Concavity in a coupling for a lattice exciton on a trigonal bipyramid

The bonds ⟨ij⟩ are 1–2, 1–3, 1–4, 1–5, 2–3, 2–4, 2–5, 3–4, 3–5. An electron hops with amplitude −t and a hole with −t′. They have energy U on the same site and V on bonded sites. Bound the lowest eigenvalue E(U) over the whole range given, and at its midpoint the ground-state mean O of dH/dU, which is the projector on sharing a site.
  (a) t = 1; t′ = 1; V = −1; −6 ≤ U ≤ 0
  (b) t = 3; t′ = 1; V = −1; −13 ≤ U ≤ −11
  (c) t = 1; t′ = 3; V = −2; −10 ≤ U ≤ −6
  (d) t = 1; t′ = 1; V = 0; −5 ≤ U ≤ −1

Bounds are rounded outwards (lower ones down, upper ones up). Percentages come from the rounded numbers as printed.

(a) Let ψ depend on the particles' sites, in the order named. No off-diagonal element is positive, so by Perron–Frobenius some ground state is nonnegative and has every symmetry. Up to the site permutations (1 2 3), (1 2) and (4 5), the amplitudes (with their weights) are ψ₁ on [1,1] (3), ψ₂ on [1,2] (6), ψ₃ on [1,4] (6), ψ₄ on [4,1] (6), ψ₅ on [4,4] (2), ψ₆ on [4,5] (2). The weight w counts the configurations that share an amplitude. H is symmetric for the squared norm Σ wψ², and ⟨H⟩ = Σ wψ(Hψ)/Σ wψ². On the amplitudes, H acts as
  (Hψ)₁ = Uψ₁ − 4ψ₂ − 2ψ₃ − 2ψ₄
  (Hψ)₂ = −2ψ₁ − 3ψ₂ − 2ψ₃ − 2ψ₄
  (Hψ)₃ = −ψ₁ − 2ψ₂ − 3ψ₃ − ψ₅ − ψ₆
  (Hψ)₄ = −ψ₁ − 2ψ₂ − 3ψ₄ − ψ₅ − ψ₆
  (Hψ)₅ = −3ψ₃ − 3ψ₄ + Uψ₅
  (Hψ)₆ = −3ψ₃ − 3ψ₄

For any positive ψ, the lowest level is a weighted average of the entry-by-entry ratios Hψ/ψ, as the overlap of ψ with that nonnegative ground state shows. So the least ratio is a lower bound (Barta). Barta's bound at the two ends:
  at U = −6, ψ = (48, 26, 21, 21, 32, 13) gives Hψ = (−476, −258, −208, −208, −318, −126) and E ≥ −159/16 ≥ −9.94
  at U = 0, ψ = (48, 53, 43, 43, 32, 32) gives Hψ = (−384, −427, −347, −347, −258, −258) and E ≥ −347/43 ≥ −8.07
A minimum of linear functions is concave, so in between E lies above the chord through these bounds: E ≥ −8.074 + 0.311U, with its left end kept and its slope rounded down.

The trial state (14, 11, 9, 9, 9, 6) gives
  E ≤ [−3360 − 6402 − 4212 − 4212 − 972 − 648 + (588 + 162)U]/(588 + 726 + 486 + 486 + 162 + 72) = (−19806 + 750U)/2520,
so −9.007 ≤ E(−3) ≤ −8.75. The midpoint's ground state is a trial state at both ends, so E(midpoint ± s) ≤ E(midpoint) ± sO. Thus (−8.07 + 8.75)/3 ≤ O ≤ (−8.75 + 9.94)/3, or 0.226 ≤ O ≤ 0.397. Numerically (uncertified) E(−3) ≈ −8.753 and O ≈ 0.299, so the range is 57% of |O|.

(b) Now
  (Hψ)₁ = Uψ₁ − 8ψ₂ − 2ψ₃ − 6ψ₄
  (Hψ)₂ = −4ψ₁ − 5ψ₂ − 2ψ₃ − 6ψ₄
  (Hψ)₃ = −ψ₁ − 2ψ₂ − 7ψ₃ − 3ψ₅ − 3ψ₆
  (Hψ)₄ = −3ψ₁ − 6ψ₂ − 3ψ₄ − ψ₅ − ψ₆
  (Hψ)₅ = −9ψ₃ − 3ψ₄ + Uψ₅
  (Hψ)₆ = −9ψ₃ − 3ψ₄

Barta's bound at the two ends:
  at U = −13, ψ = (25, 12, 9, 10, 16, 6) gives Hψ = (−499, −238, −178, −199, −319, −111) and E ≥ −19.96
  at U = −11, ψ = (46, 25, 19, 21, 30, 13) gives Hψ = (−870, −473, −358, −394, −564, −234) and E ≥ −18.92
The chord gives E ≥ −13.2 + 0.52U.

The trial state (14, 7, 5, 6, 9, 3) gives
  E ≤ [−4284 − 5754 − 2970 − 4104 − 1134 − 378 + (588 + 162)U]/(588 + 294 + 150 + 216 + 162 + 18) = (−18624 + 750U)/1428,
so −19.440 ≤ E(−12) ≤ −19.34. The ends then give (−18.92 + 19.34) ≤ O ≤ (−19.34 + 19.96), or 0.420 ≤ O ≤ 0.620. Numerically E(−12) ≈ −19.351 and O ≈ 0.515, so the range is 39% of |O|.

(c) Now
  (Hψ)₁ = Uψ₁ − 8ψ₂ − 6ψ₃ − 2ψ₄
  (Hψ)₂ = −4ψ₁ − 6ψ₂ − 6ψ₃ − 2ψ₄
  (Hψ)₃ = −3ψ₁ − 6ψ₂ − 4ψ₃ − ψ₅ − ψ₆
  (Hψ)₄ = −ψ₁ − 2ψ₂ − 8ψ₄ − 3ψ₅ − 3ψ₆
  (Hψ)₅ = −3ψ₃ − 9ψ₄ + Uψ₅
  (Hψ)₆ = −3ψ₃ − 9ψ₄

Barta's bound at the two ends:
  at U = −10, ψ = (39, 24, 20, 18, 25, 12) gives Hψ = (−738, −456, −378, −342, −472, −222) and E ≥ −19
  at U = −6, ψ = (44, 35, 29, 27, 29, 19) gives Hψ = (−772, −614, −506, −474, −504, −330) and E ≥ −158/9 ≥ −17.56
The chord gives E ≥ −15.4 + 0.36U.

The trial state (15, 11, 9, 8, 10, 5) gives
  E ≤ [−7110 − 12936 − 8748 − 7008 − 1980 − 990 + (675 + 200)U]/(675 + 726 + 486 + 384 + 200 + 50) = (−38772 + 875U)/2521,
so −18.280 ≤ E(−8) ≤ −18.15. The ends then give (−17.56 + 18.15)/2 ≤ O ≤ (−18.15 + 19)/2, or 0.295 ≤ O ≤ 0.425. Numerically E(−8) ≈ −18.165 and O ≈ 0.355, so the range is 37% of |O|.

(d) Now
  (Hψ)₁ = Uψ₁ − 4ψ₂ − 2ψ₃ − 2ψ₄
  (Hψ)₂ = −2ψ₁ − 2ψ₂ − 2ψ₃ − 2ψ₄
  (Hψ)₃ = −ψ₁ − 2ψ₂ − 2ψ₃ − ψ₅ − ψ₆
  (Hψ)₄ = −ψ₁ − 2ψ₂ − 2ψ₄ − ψ₅ − ψ₆
  (Hψ)₅ = −3ψ₃ − 3ψ₄ + Uψ₅
  (Hψ)₆ = −3ψ₃ − 3ψ₄

Barta's bound at the two ends:
  at U = −5, ψ = (57, 31, 25, 25, 38, 17) gives Hψ = (−509, −276, −224, −224, −340, −150) and E ≥ −8.96
  at U = −1, ψ = (57, 51, 42, 42, 39, 34) gives Hψ = (−429, −384, −316, −316, −291, −252) and E ≥ −128/17 ≥ −7.53
The chord gives E ≥ −7.1725 + 0.3575U.

The trial state (14, 10, 8, 8, 9, 6) gives
  E ≤ [−3024 − 4800 − 3120 − 3120 − 864 − 576 + (588 + 162)U]/(588 + 600 + 384 + 384 + 162 + 72) = (−15504 + 750U)/2190,
so −8.245 ≤ E(−3) ≤ −8.1. The ends then give (−7.53 + 8.1)/2 ≤ O ≤ (−8.1 + 8.96)/2, or 0.285 ≤ O ≤ 0.430. Numerically E(−3) ≈ −8.108 and O ≈ 0.349, so the range is 42% of |O|.